The hyperfine ground state of a quantum dot with 338 nuclei

A spin 1/2, S₁, has H = Σ A S₁·I (model values, MHz) with 1 × ²⁷Al (I = 5/2, A = 60), 1 × ⁷⁵As (I = 3/2, A = 40), 6 × ²⁷Al (I = 5/2, A = 30), 6 × ⁷¹Ga (I = 3/2, A = 15), 24 × ⁷¹Ga (I = 3/2, A = 12), 100 × ⁷¹Ga (I = 3/2, A = 8), 100 × ⁷⁵As (I = 3/2, A = 5) and 100 × ⁷⁵As (I = 3/2, A = 2). Bound the lowest energy E₀.

Bounds are rounded outwards (lower ones down, upper ones up), term by term in the sums for δ and for the coupled state. Errors come from the printed bounds.

E₀ is at least the sum of the minima of H's parts, and for spins a ≤ b a dot product lies between −a(b+1) and ab. Nucleus by nucleus, E₀ ≥ −60×(1/2)×(5/2 + 1) − 40×(1/2)×(3/2 + 1) − 6×30×(1/2)×(5/2 + 1) − 6×15×(1/2)×(3/2 + 1) − 24×12×(1/2)×(3/2 + 1) − 100×8×(1/2)×(3/2 + 1) − 100×5×(1/2)×(3/2 + 1) − 100×2×(1/2)×(3/2 + 1) = −2817.5.

Call the groups' total spins S₂ to S₉. A star of bonds has no sign problem, so by Perron–Frobenius the ground state has each at its largest size, K = 5/2 for S₂, 3/2 for S₃, 6×5/2 = 15 for S₄, 6×3/2 = 9 for S₅, 24×3/2 = 36 for S₆, 100×3/2 = 150 for S₇, 100×3/2 = 150 for S₈ and 100×3/2 = 150 for S₉. Lieb–Mattis gives its total spin, S = |5/2 + 3/2 + 15 + 9 + 36 + 150 + 150 + 150 − 1/2| = 1027/2. The collinear state gives E₀ ≤ −(1/2)×(60×5/2 + 40×3/2 + 30×15 + 15×9 + 12×36 + 8×150 + 5×150 + 2×150) = −1738.5, and group by group E₀ ≥ −60×(1/2)×(5/2 + 1) − 40×(1/2)×(3/2 + 1) − 30×(1/2)×(15 + 1) − 15×(1/2)×(9 + 1) − 12×(1/2)×(36 + 1) − 8×(1/2)×(150 + 1) − 5×(1/2)×(150 + 1) − 2×(1/2)×(150 + 1) = −1824.5.

Slice the couplings into nested layers, each with one coupling to a sum of spins S(…):
  20 S₁·S₂ ≥ −20×(1/2)×(5/2 + 1) = −35
  10 S₁·S(2,3) ≥ −10×(1/2)×(4 + 1) = −25
  15 S₁·S(2,3,4) ≥ −15×(1/2)×(19 + 1) = −150
  3 S₁·S(2,3,4,5) ≥ −3×(1/2)×(28 + 1) = −43.5
  4 S₁·S(2…6) ≥ −4×(1/2)×(64 + 1) = −130
  3 S₁·S(2…7) ≥ −3×(1/2)×(214 + 1) = −322.5
  3 S₁·S(2…8) ≥ −3×(1/2)×(364 + 1) = −547.5
  2 S₁·S(2…9) ≥ −2×(1/2)×(514 + 1) = −515
So E₀ ≥ −1768.5.

For spin 1/2 and A > 0 the ground state has every group up and the central spin down, mixed with single flip-flops. Its energy is −ΣAK/2 − δ, where the secular equation reads δ = Σ A²K/(2ΣAK + 2δ − A). Here 2ΣAK = 6954 and A²K = 60²×5/2 = 9000, 40²×3/2 = 2400, 30²×15 = 13500, 15²×9 = 2025, 12²×36 = 5184, 8²×150 = 9600, 5²×150 = 3750, 2²×150 = 600. The right side falls with δ, so upper and lower bounds alternate, starting from half the largest A:
  δ ≤ 30 gives δ ≥ 9000/6954 + 2400/6974 + 13500/6984 + 2025/6999 + 5184/7002 + 9600/7006 + 3750/7009 + 600/7012 ≥ 1.294 + 0.344 + 1.932 + 0.289 + 0.74 + 1.37 + 0.535 + 0.085 = 6.589
  δ ≥ 6.589 gives δ ≤ 9000/6907.178 + 2400/6927.178 + 13500/6937.178 + 2025/6952.178 + 5184/6955.178 + 9600/6959.178 + 3750/6962.178 + 600/6965.178 ≤ 1.303 + 0.347 + 1.947 + 0.292 + 0.746 + 1.38 + 0.539 + 0.087 = 6.641
So E₀ ≥ −(6954/4 + 6.641) = −1745.141, and E₀ ≤ −1745.089.

From above, couple spins of sizes a and b to c (a ⊗ b → c), step by step. In a coupled state Sᵢ acts as gᵢS(X) (projection theorem), with g = 1 at first. Joining X to Y adds the energy G times the product S(X)·S(Y), where G = Σ A gᵢgⱼ over the bonds between them:
  Align S(2…8) to 364: g = 3/728 for spin 3/2, 5/728 for spin 5/2, 9/364 for spin 9, 15/364 for spin 15, 9/91 for spin 36 and 75/182 for spin 150.
  S₁ with S(2…8), 1/2 ⊗ 364 → 727/2: product (132495.75 − 0.75 − 132860)/2 = −182.5, G = 60×(5/728) + 40×(3/728) + 30×(15/364) + 15×(9/364) + 12×(9/91) + 8×(75/182) + 5×(75/182) = 3177/364, energy < −1592.86; g scales by (0.75 − 182.5)/132495.75 = −1/729 and 730/729.
  S(1…8) with S₉, 727/2 ⊗ 150 → 1027/2: product (264195.75 − 132495.75 − 22650)/2 = 54525, G = 2×(−1/729) = −2/729, energy < −149.58.
So E₀ ≤ −1592.86 − 149.58 < −1742.4, with S = 1027/2.

Diagonalizing 9 states certifies −1745.1363 ≤ E₀ ≤ −1745.1362 MHz. Measured from the upper end, and relative to the 6.6362 that it gains below the collinear state, the errors are 16159% for nuclei, 1196% for groups, 352% for layers, 0.072% for δ's lower bound on E₀ and 41% for the coupled state. At total Sᶻ = 1027/2, ⟨Sᶻ⟩ ≈ −0.498 for S₁, 2.500 for S₂, 1.500 for S₃, 14.999 for S₄, 9.000 for S₅, 36.000 for S₆, 150.000 for S₇, 150.000 for S₈ and 150.000 for S₉, which add up to it apart from rounding.